Zero-range trimers of two identical ¹⁷⁴Yb bosons and one ⁵²Cr atom

Two identical ¹⁷⁴Yb bosons and one ⁵²Cr atom are at rest in the continuum, with orbital angular momentum L = 0. Units are such that ħ²/2m = 26/87 and 1. The ¹⁷⁴Yb–⁵²Cr and ¹⁷⁴Yb–¹⁷⁴Yb pairs have zero-range s-wave forces, which act only while the third particle's wave number q is below Λ = 1. The scattering length is a₁ = −50, −200, −1000, ∞, 5000, 300 or 40 for the first, with a₂ = 30. Enclose the trimers' energies E = −B.

Bounds and ranges are rounded outwards (lower ends down, upper ends up), with λ and each entry of Schur's maximum rounded up. Percentage excesses come from the printed bounds.

Counting levels. Below the dimer threshold, the number of levels under −B equals the number of eigenvalues above 1 of the Skorniakov–Ter-Martirosian kernel K(q, q′) on 0 < q < Λ (Birman–Schwinger). With k = ħ²/2m, a pair ij and its spectator l have kinetic energy κp² + νq², where κ = kᵢ + kⱼ and ν = kₗ + kᵢkⱼ/κ, and d(q) is the pair's inverse scattering amplitude. Passing a particle k from a pair κ to a pair κ′ contributes w/(π sin φ) times the Legendre function Q₀(z) = artanh(1/z), where sin φ = k/√(κκ′) and w counts the exchanges:
¹⁷⁴Yb–⁵²Cr has κ = 113/87 and ν ≈ 0.5289, so d₁(q) = √(0.4072q² + (87/113)B) − 1/a₁;
¹⁷⁴Yb–¹⁷⁴Yb has κ = 52/87 and ν = 100/87, so d₂(q) = √((25/13)q² + (87/52)B) − 1/a₂;
w = 1 and sin φ ≈ 0.7699 give K₁₁ ≈ 0.4134 Q₀[((113/87)q² + (113/87)q′² + B)/(2qq′)]/√(d₁(q) d₁(q′));
w = √2 and sin φ ≈ 0.3392 give K₁₂ ≈ 1.327 Q₀[((52/87)q² + (113/87)q′² + B)/((52/87)qq′)]/√(d₁(q) d₂(q′)).
K is symmetric, and its other blocks vanish. These decimals are rounded, and everything is calculated from the unrounded κ, ν and sin φ.

Scale invariance. At B = 1/a = 0 and without the cut-off, each block multiplies q^(is − 1/2) by 2w sinh(φs)/[s sin 2φ cosh(πs/2)], with q measured in units of √κ. At s = 0 these form the matrix [1.7885, 1.5338; 1.5338, 0], whose top eigenvalue is at most λ = 2.67. It falls to 1 at s₀ ∈ [1.10553, 1.10554], so when every a is infinite there is an Efimov tower, with energy ratios tending to exp(2π/s₀) ≈ 294. Since Q₀ is positive and falls as B grows, Schur's test rules out levels below −B if d(q) ≥ λq√(ν/κ) for all q < Λ. Take a₁ = 40, where the threshold is at B ≈ 0.0008118. The worst q is Λ, so B ≤ max of κ(λΛ√(ν/κ) + 1/a)² − νΛ², that is of 3.36 and 7.20.

Sharper tests. A trace of K² or K⁴ below 1 also excludes levels. For two-sided bounds, K is interpolated at n Gauss points on each of about 6 panels (more at shallower depths). Analyticity bounds the error in the Hilbert–Schmidt norm by a δ ∝ 3⁻ⁿ, and no eigenvalue moves by more. For the lowest level:
test | B ≥ | B ≤ | its excess over the best lower bound | time
Schur's test | – | 7.20 | 13085% | <0.01 s
tr K² < 1 | – | 0.0660 | 21% | 0.08 s
tr K⁴ < 1 | – | 0.055111 | 0.92% | 0.07 s
n = 7, δ ≈ 0.064 | 0.042 | 0.071 | 30% | 0.08 s
n = 10, δ ≈ 0.0024 | 0.0540 | 0.0552 | 1.1% | 0.08 s
n = 14, δ ≈ 2.9×10⁻⁵ | 0.054599 | 0.054613 | 0.012% | 0.1 s
n = 19, δ ≈ 1.2×10⁻⁷ | 0.05460625 | 0.05460640 | 0.00027% | 0.1 s
At that level K's largest eigenvalues in size are about 1.000, −0.322, 0.174, −0.042 and 0.035; all but the 1 are slack in the traces. The leading eigenvector is 76% ¹⁷⁴Yb–⁵²Cr and 24% ¹⁷⁴Yb–¹⁷⁴Yb. As the depth below threshold shrinks, the three highest eigenvalues rise (uncertified; the trace runs over all, unrounded):
depth | first | second | third | tr K²
5 | 0.0313 | 0.00012 | 9.6×10⁻⁷ | 0.001080
0.5 | 0.3306 | 0.0170 | 0.00137 | 0.1213
0.05 | 1.023 | 0.1830 | 0.0373 | 1.192
0.005 | 1.700 | 0.5526 | 0.1734 | 3.546
0.0005 | 2.376 | 1.030 | 0.3989 | 7.516
5×10⁻⁶ | 3.613 | 1.570 | 0.6803 | 17.03
5×10⁻⁸ | 3.920 | 1.653 | 0.7277 | 19.70

The spectrum, with n = 19 (14 for the last column) and up to five levels. Depths are measured from the threshold.
a₁ | threshold B | depths of the levels | any other is shallower than
−50 | 0.0006641 | [0.03823, 0.03824] | 7×10⁻⁸
−200 | 0.0006641 | [0.04314, 0.04315] | 7×10⁻⁸
−1000 | 0.0006641 | [0.04450, 0.04451] | 7×10⁻⁸
∞ | 0.0006641 | [0.04485, 0.04486] | 7×10⁻⁸
5000 | 0.0006641 | [0.04492, 0.04493] | 7×10⁻⁸
300 | 0.0006641 | [0.04600, 0.04602] | 7×10⁻⁸
40 | 0.0008118 | [0.05379, 0.05380]; [0.0005795, 0.0005796] | 8×10⁻⁸